The three lowest Pᵉ levels of four bosons on a centre of charge 10, by Lehmann's method

Four identical spinless bosons of unit mass and charge −1 move around a fixed charge Z = 10. In the continuum and in atomic units, H = Σᵢ(pᵢ²/2 − 10/rᵢ) + Σᵢ<ⱼ 1/rᵢⱼ. The sector Pᵉ has L = 1 and even parity, with multiplets at E₁ ≤ E₂ ≤ …. Enclose E₁, E₂ and E₃.

Bounds and ranges are rounded outwards (lower ends down, upper ends up), with c and η rounded up. Gaps and the last table's ranges come from the printed numbers.

For a large nuclear charge Z, first-order perturbation theory gives:
order as Z → ∞ | configuration | energy | at Z = 10
1 | 1s²2p3p | −(85/72)Z² + 1.4526Z | −103.53
2 | 1s²2p4p | −(37/32)Z² + 1.3226Z | −102.40
3 | 1s²2p5p | −(229/200)Z² + 1.2600Z | −101.90
4 | 1s²2p6p | −(41/36)Z² + 1.2254Z | −101.63

Lehmann's method needs a proved count of the Pᵉ levels below some ρ. Bazley's inequality 1/r₁₂ ≥ P(P r₁₂ P)⁻¹P gives solvable Hamiltonians below H, where P projects on pairs from a set of hydrogenic and compact Slater-type orbitals. All omitted orbitals of each l are lowered to the first of them (marked ≥) and feel no repulsion, so the lowest state that uses one is infinitely degenerate, and caps every bound.
orbitals | states | cap (core + omitted orbitals) | E₁ ≥ | E₂ ≥ | E₃ ≥ | E₄ ≥
no repulsion | – | – | −118.056 | −115.625 | −114.5 | −113.889
1s, 2p–6p | 160 | S + ≥3d, ≥3d at −106.509 | −106.865 | −106.509 | −106.509 | −106.509
1s, 2p–8p, 3d + 5 compact | 2862 | P° + ≥9p at −102.848 | −105.234 | −103.882 | −103.274 | −102.948
1s, 2p–8p, 3d + 9 compact | 7068 | P° + ≥9p at −102.672 | −105.024 | −103.692 | −103.091 | −102.768
1s, 2p–8p, 3d + 14 compact | 16508 | P° + ≥9p at −102.594 | −104.926 | −103.604 | −103.008 | −102.688
1s, 2p–8p, 3d + 25 compact | 83118 | P° + ≥9p at −102.519 | −104.830 | −103.520 | −102.929 | −102.612

From above, 500 Gaussians exp(−Σ aᵢⱼ rᵢ·rⱼ) times one component of u × v, with u and v linear in the rᵢ, projected on Pᵉ, give E₁ ≤ −104.70351, E₂ ≤ −103.3984 and E₃ ≤ −102.812. E₁ and E₂ are at least 1.1 apart; E₂ and E₃ are at least 0.46 apart; E₃ and E₄ are at least 0.20 apart. So exactly three levels lie below ρ = −102.612.

If (H − x)(H − ρ)/(H + c) is negative on a j-dimensional trial space, with H + c > 0, at least j levels lie between x and ρ. For normalized Ritz vectors ψᵢ with values Uᵢ, the inverse is needed only on Rᵢ = (H − Uᵢ)ψᵢ, and only from above (Goerisch). Split H into kinetic and potential energy, T + V. In this sector H ≥ −104.83, so a dilation gives 0.87T + V ≥ −104.83/0.87. Hence H + c ≥ 0.13(T + 40) for c = 125.7 ≥ 0.13 × 40 + 104.83/0.87. Heat kernels then give a matrix η ≥ ⟨Rᵢ,(T + 40)⁻¹Rⱼ⟩. As (ρ + c)/0.13 ≤ 178, level i loses about 178ηᵢᵢ/(ρ − Uᵢ) while that is well below the spacings. Otherwise a higher vector's loss can drag down the levels beneath it. The proved bounds solve the whole 3×3 problem, in ball arithmetic.
25 Gaussians (3.7 s):
  U₁ = −104.547, ‖R₁‖² = 1720, η₁₁ = 0.129, proved E₁ ≥ −125.7
  U₂ = −103.203, ‖R₂‖² = 1740, η₂₂ = 0.159, proved E₂ ≥ −118.5
  U₃ = −102.61436, ‖R₃‖² = 1750, η₃₃ = 0.161, proved E₃ ≥ −112.08
70 Gaussians (17 s):
  U₁ = −104.685, ‖R₁‖² = 739, η₁₁ = 0.0143, proved E₁ ≥ −111.51
  U₂ = −103.380, ‖R₂‖² = 736, η₂₂ = 0.0153, proved E₂ ≥ −106.37
  U₃ = −102.795, ‖R₃‖² = 724, η₃₃ = 0.0144, proved E₃ ≥ −105.80
200 Gaussians (110 s):
  U₁ = −104.7025, ‖R₁‖² = 215, η₁₁ = 0.00107, proved E₁ ≥ −104.7926
  U₂ = −103.397, ‖R₂‖² = 228, η₂₂ = 0.00127, proved E₂ ≥ −103.998
  U₃ = −102.811, ‖R₃‖² = 232, η₃₃ = 0.00137, proved E₃ ≥ −103.650
500 Gaussians (710 s):
  U₁ = −104.70351, ‖R₁‖² = 82.0, loss ≈ 178 × 9.69×10⁻⁵/2.09 = 0.0083, proved E₁ ≥ −104.71175
  U₂ = −103.3984, ‖R₂‖² = 82.2, loss ≈ 178 × 1.19×10⁻⁴/0.786 = 0.027, proved E₂ ≥ −103.4257
  U₃ = −102.812, ‖R₃‖² = 82.0, loss ≈ 178 × 1.39×10⁻⁴/0.200 = 0.12, proved E₃ ≥ −102.934

Lower bounds with 500 Gaussians, and gaps relative to binding energies of about 2.90, 1.60 and 1.01:
method | E₁ | E₂ | E₃
comparison Hamiltonian | −104.830 (4.4%) | −103.520 (7.6%) | −102.929 (12%)
Lehmann without the weight 1/(H + c) | −512 (14000%) | −208 (6500%) | −143.9 (4100%)
one vector, ρ = the next comparison level | −104.7175 (0.48%) | −103.4429 (2.8%) | −102.935 (12%)
one vector, ρ = the bound just proved for the level above | −104.7167 (0.45%) | −103.4435 (2.8%) | −102.935 (12%)
all three vectors together | −104.71175 (0.28%) | −103.4257 (1.7%) | −102.934 (12%)
For E₁, moving ρ from −103.520 to −102.612 by including the higher vectors narrows the gap by a factor of 1.7.

A core with L = 0 and even parity can't couple with a free boson to Pᵉ. The Pᵉ continuum starts at the lowest P° level of three bosons, which a separate calculation puts in [−101.8003, −101.8000]. The best enclosures follow, with each binding energy also written as 24.5/ν². The last two columns are the trial states', and uncertified.
i | Eᵢ | Eᵢ − E₁ | binding | ν | ⟨Σrᵢ⟩ | repulsion
1 | [−104.71175, −104.70351] | 0 | [2.9032, 2.9118] | [2.9006, 2.9050] | 2.64 | 12.19
2 | [−103.4257, −103.3984] | [1.277, 1.314] | [1.598, 1.626] | [3.881, 3.916] | 4.10 | 11.24
3 | [−102.929, −102.812] | [1.77, 1.90] | [1.01, 1.13] | [4.65, 4.93] | 6.00 | 10.79